An off-centre donor in a parabolic well

The confinement has ω_z = 0.5. In effective atomic units and without spin, H = ½p² + 0.125(z − 0.5)² − 1/r. Enclose E, the lowest level with L_z = m = 2, in the 3D continuum.

Bounds, including intermediate ones, are rounded outwards (lower ones down, upper ones up). Gaps and percentages come from the printed numbers.

Expanded, H = H₀ − 1/r with H₀ = ½p² + 0.125z² − 0.125z + 0.03125. Its spectrum in the sector starts at E₀ = 0.5·0.5 = 0.25.

Dropping the harmonic terms leaves the Coulomb level n = 3, so E ≥ −1/18. Giving 0.27p² to the attraction puts its level n = 3 at −(1/18)/0.54. Then H₀ − 0.27p² starts at 0.25·√0.46 ≥ 0.16955. Together, E ≥ 0.06666. From above, the trial function r² e^(−λr) with nℓ = 3d has ⟨H⟩ = 0.5λ² − (1/3)λ + 0.03125 + 0.25/λ², and λ = 0.94 gives E ≤ 0.44266.

To prove E ≥ ε, show that H − ε has no negative eigenvalue. For a share t of the kinetic energy, write H − ε = [t(p² + λ²)/2 − 1/r] + W. The bracket is diagonal in the Sturmians, which are Coulomb functions with the common exponent λ and ⟨1/r⟩ = 1. Its entries are tλn − 1, with n = radial nodes + ℓ + 1, so only the first few are negative. If W ≥ 0, then W ≥ WP(PWP)⁻¹PW for any projector P (Aronszajn), and with P on a few Sturmians that leaves a finite matrix. For one function φ, with w = ⟨s, Wφ⟩ on each Sturmian s, the determinant changes sign, so that one negative eigenvalue is lifted, if ⟨φ, Wφ⟩ + Σw²/(tλn − 1) < 0. Sturmians left out of a table have w = 0.

Take t = 0.53, λ = 0.6 and ε = 0.075. Then H₀ − 0.265p² starts at 0.25·√0.47 ≥ 0.17139. That is at least ε + tλ²/2 = 0.1704, so W ≥ 0. For the single Sturmian φ with nℓ = 3d,
  Wφ = [0.846/r − 0.22375 + 0.125z² − 0.125z]φ.
The table has each operator's element between s and φ at λ = 1. By scaling, w is their sum with the weights −0.22375/0.6 ≈ −0.37292, 0.125/0.6³ ≈ 0.57870 and −0.125/0.6² ≈ −0.34722, plus 0.846 for s = φ.
s (nℓ) | overlap | z² | z | w | tλn − 1 | w²/(tλn − 1)
3d | 3 | 6 | 0 | 3.199 | −0.046 | −222.5
4d | −√6/2 | −3√6 | 0 | −3.796 | 0.272 | 52.98
4f | 0 | 0 | 2√6 | −1.701 | 0.272 | 10.64
5d | 0 | 6√21/7 | 0 | 2.273 | 0.59 | 8.757
5f | 0 | 0 | −√3 | 0.6014 | 0.59 | 0.6130
5g | 0 | 30√7/7 | 0 | 6.562 | 0.59 | 72.98
6d | 0 | −3√14/14 | 0 | −0.4640 | 0.908 | 0.2371
6g | 0 | −3√70/7 | 0 | −2.075 | 0.908 | 4.742
The last column and ⟨φ, Wφ⟩ = 3.199 add up to −68 < 0. That lifts the bracket's only negative entry, so E ≥ 0.075.

Now P takes all Sturmians with n ≤ N. The upper bound is Rayleigh–Ritz's in the same shells, with its own λ, and both are checked in interval arithmetic.
N | functions | λ | t | lower | upper | gap/binding | seconds, given λ
3 | 1 | 0.6 | 0.53 | 0.075 | 0.45 | 4.9 | 0.01
4 | 3 | 0.8 | 0.34 | 0.094 | 0.38 | 3.7 | 0.01
5 | 6 | 0.7 | 0.38 | 0.103 | 0.28 | 2.3 | 0.01
7 | 15 | 0.8 | 0.28 | 0.122 | 0.225 | 1.3 | 0.02
9 | 28 | 1 | 0.18 | 0.130 | 0.201 | 0.93 | 0.02
12 | 55 | 1.2 | 0.12 | 0.146 | 0.186 | 0.52 | 0.02
16 | 105 | 1.2 | 0.107 | 0.158 | 0.1774 | 0.25 | 0.06
22 | 210 | 1.5 | 0.065 | 0.1685 | 0.17437 | 0.077 | 0.09
30 | 406 | 2 | 0.036 | 0.17282 | 0.17373 | 0.012 | 0.4
38 | 666 | 2 | 0.035 | 0.17353 | 0.17366 | 0.0017 | 1
The binding energy obeys 0.07634 ≤ E₀ − E ≤ 0.07647, and relative gaps use its lower end. The earlier lower bounds fall short of the best upper one by 300% (free atom), 140% (shared kinetic energy) and 129% (one-function projection). For a host like InAs (mass 0.023, permittivity 15) the energy unit is 2.78 meV, so this level lies about 0.212 meV below E₀.

Keeping only the lowest angular momenta, at N = 22 and the same λ, with t searched afresh:
max ℓ | its weight in ψ at N = 38 (uncertified) | lower | upper
2 | 0.5891 | 0.03 | 0.42
3 | 0.0176 | 0.06 | 0.37
4 | 0.2034 | 0.086 | 0.273
5 | 0.0158 | 0.099 | 0.254
6 | 0.0852 | 0.112 | 0.223

The best Ritz function's moments (uncertified), with the first trial's in brackets, are ⟨1/r⟩ ≈ 0.147 (0.313), ⟨x² + y²⟩ ≈ 72.5 (13.6), ⟨z²⟩ ≈ 1.23 (2.26) and ⟨z⟩ ≈ 0.491 (0).

Other levels, bounded the same way:
sector | level | lower | upper | level − E ≥ | ≤
m = 0 | 1 | −0.391055 | −0.391020 | −0.564715 | −0.564550
m = 1 | 1 | 0.070343 | 0.070345 | −0.103317 | −0.103185

Varying a factor on the confining frequencies:
factor | E₀ | binding at least | at most
0.3 | 0.075 | 0.072554 | 0.072555
0.7 | 0.175 | 0.07546 | 0.07560
1 | 0.25 | 0.07634 | 0.07647